An SU(N) antiferromagnet on a graph of nine sites and eleven bonds

Each site has one of N colours A, B, …, and Pᵢⱼ swaps two sites. Enclose the lowest eigenvalue E₀ of
  (a) H = 4P₁₂ + 4P₁₃ + 2P₂₄ + 2P₃₄ + 3P₄₅ + 3P₄₆ + 2P₅₇ + 4P₆₇ + 4P₆₈ + 4P₇₉ + 3P₈₉, with N = 3
  (b) H = P₁₂ + 4P₁₃ + P₂₄ + 4P₃₄ + 4P₄₅ + 4P₄₆ + 4P₅₇ + P₆₇ + P₆₈ + 4P₇₉ + 4P₈₉, with N = 4
  (c) H = 4P₁₂ + 4P₁₃ + P₂₄ + P₃₄ + P₄₅ + P₄₆ + 4P₅₇ + 4P₆₇ + P₆₈ + 4P₇₉ + 3P₈₉, with N = 3
  (d) H = P₁₂ + P₁₃ + P₂₄ + P₃₄ + P₄₅ + P₄₆ + P₅₇ + 3P₆₇ + 3P₆₈ + P₇₉ + 4P₈₉, with N = 3

Bounds are rounded outwards (lower ones down, upper ones up). Percentages come from the rounded numbers as printed.

(a) Each swap is ±1, so E₀ ≥ −35. A group of sites is classified by Young diagrams of at most N rows, written by their row lengths. The sum of the swaps of a new site with the group equals the content of the new box, its column minus its row (Jucys and Murphy). Too few colours forbid the lowest contents. The swaps of two new sites with a group add up to their two contents minus their own swap, which must be 1 if their boxes share a row and −1 if they share a column. Split H into the left sides of
  P₁₂ + P₁₃ + P₂₄ + P₃₄ ≥ −2: adding 1 and 4 to {2, 3} gives at least 1 − 2 − 1 from (1, 1), −1 + 0 − 1 from (2)
  P₄₅ + P₄₆ + P₅₇ + P₆₇ ≥ −2: adding 4 and 7 to {5, 6} gives at least 1 − 2 − 1 from (1, 1), −1 + 0 − 1 from (2)
  P₂₄ + P₄₅ + P₄₆ ≥ −2: site 4's box has content at least 1 − N = −2
  P₃₄ + P₄₅ + P₄₆ ≥ −2: site 4's box has content at least −2
  3(P₆₇ + P₆₈ + P₇₉ + P₈₉) ≥ −6: adding 6 and 9 to {7, 8} gives at least 1 − 2 − 1 from (1, 1), −1 + 0 − 1 from (2)
  3P₁₂ + 3P₁₃ + P₅₇ + P₆₈ + P₇₉ ≥ −9
The shared terms add up: 3 + 1 = 4 for P₁₂, P₁₃; 1 + 1 = 2 for P₅₇, P₂₄, P₃₄; 1 + 3 = 4 for P₆₈, P₇₉, P₆₇; 1 + 1 + 1 = 3 for P₄₅, P₄₆. So E₀ ≥ −23.

For an upper bound, take the antisymmetric states of colours ABC on sites 1, 2 and 3; ABC on sites 4, 6 and 8; ABC on sites 5, 7 and 9. A swap is −1 within a group, and between groups its mean is the chance that the two colours agree. So ⟨H⟩ = 4·(−1) + 4·(−1) + 2·(1/3) + 2·(1/3) + 3·(1/3) + 3·(−1) + 2·(−1) + 4·(1/3) + 4·(−1) + 4·(−1) + 3·(1/3) = −49/3 ≤ −16.3333.

Hence −23 ≤ E₀ ≤ −16.3333, a gap of 24% of the trial energy's depth below the spectrum's mean (at 35/3).

(b) Each swap is ±1, so E₀ ≥ −32. Split H into the left sides of
  P₂₄ + P₃₄ + P₄₅ + P₄₆ ≥ −3: site 4's box has content at least −3
  P₆₇ + P₆₈ + P₇₉ + P₈₉ ≥ −4: adding 6 and 9 to {7, 8} gives at least −2 − 3 + 1 from (1, 1), −1 + 0 − 1 from (2)
  P₁₂ + 4P₁₃ + 3P₃₄ + 3P₄₅ + 3P₄₆ + 4P₅₇ + 3P₇₉ + 3P₈₉ ≥ −24
Here 3 + 1 = 4 for P₃₄, P₄₅, P₄₆, P₇₉, P₈₉. So E₀ ≥ −31.

For an upper bound, take the antisymmetric states of colours ABCD on sites 1, 3, 4 and 6; A on site 2; ABCD on sites 5, 7, 8 and 9. So ⟨H⟩ = 1/4 + 4·(−1) + 1/4 + 4·(−1) + 4·(1/4) + 4·(−1) + 4·(−1) + 1/4 + 1/4 + 4·(−1) + 4·(−1) = −22.

Hence −31 ≤ E₀ ≤ −22, a gap of 30% of the trial energy's depth below the spectrum's mean (at 8).

(c) Each swap is ±1, so E₀ ≥ −28. Split H into the left sides of
  P₁₂ + P₁₃ + P₂₄ + P₃₄ ≥ −2: adding 1 and 4 to {2, 3} gives at least 1 − 2 − 1 from (1, 1), −1 + 0 − 1 from (2)
  P₄₅ + P₄₆ + P₅₇ + P₆₇ ≥ −2: adding 4 and 7 to {5, 6} gives at least 1 − 2 − 1 from (1, 1), −1 + 0 − 1 from (2)
  P₆₇ + P₆₈ + P₇₉ + P₈₉ ≥ −2: adding 6 and 9 to {7, 8} gives at least 1 − 2 − 1 from (1, 1), −1 + 0 − 1 from (2)
  2(P₅₇ + P₆₇ + P₇₉) ≥ −4: site 7's box has content at least −2
  3P₁₂ + 3P₁₃ + P₅₇ + P₇₉ + 2P₈₉ ≥ −10
Here 3 + 1 = 4 for P₁₂, P₁₃; 1 + 1 + 2 = 4 for P₅₇, P₇₉, P₆₇; 2 + 1 = 3 for P₈₉. So E₀ ≥ −20.

For an upper bound, take the antisymmetric states of colours ABC on sites 1, 2 and 3; ABC on sites 4, 8 and 9; ABC on sites 5, 6 and 7. So ⟨H⟩ = 4·(−1) + 4·(−1) + 1/3 + 1/3 + 1/3 + 1/3 + 4·(−1) + 4·(−1) + 1/3 + 4·(1/3) + 3·(−1) = −16.

Hence −20 ≤ E₀ ≤ −16, a gap of 16% of the trial energy's depth below the spectrum's mean (at 28/3).

(d) Each swap is ±1, so E₀ ≥ −18. Split H into the left sides of
  P₁₂ + P₁₃ + P₂₄ + P₃₄ ≥ −2: adding 1 and 4 to {2, 3} gives at least 1 − 2 − 1 from (1, 1), −1 + 0 − 1 from (2)
  P₄₅ + P₄₆ + P₅₇ + P₆₇ ≥ −2: adding 4 and 7 to {5, 6} gives at least 1 − 2 − 1 from (1, 1), −1 + 0 − 1 from (2)
  2(P₆₇ + P₆₈ + P₇₉ + P₈₉) ≥ −4: adding 6 and 9 to {7, 8} gives at least 1 − 2 − 1 from (1, 1), −1 + 0 − 1 from (2)
  P₆₈ − P₇₉ + 2P₈₉ ≥ −4
Here 1 + 2 = 3 for P₆₈, P₆₇; −1 + 2 = 1 for P₇₉; 2 + 2 = 4 for P₈₉. So E₀ ≥ −12.

For an upper bound, take the antisymmetric states of colours ABC on sites 1, 2 and 3; ABC on sites 4, 5 and 7; ABC on sites 6, 8 and 9. So ⟨H⟩ = −1 − 1 + 1/3 + 1/3 − 1 + 1/3 − 1 + 3·(1/3) + 3·(−1) + 1/3 + 4·(−1) = −26/3 ≤ −8.6666.

Hence −12 ≤ E₀ ≤ −8.6666, a gap of 23% of the trial energy's depth below the spectrum's mean (at 6).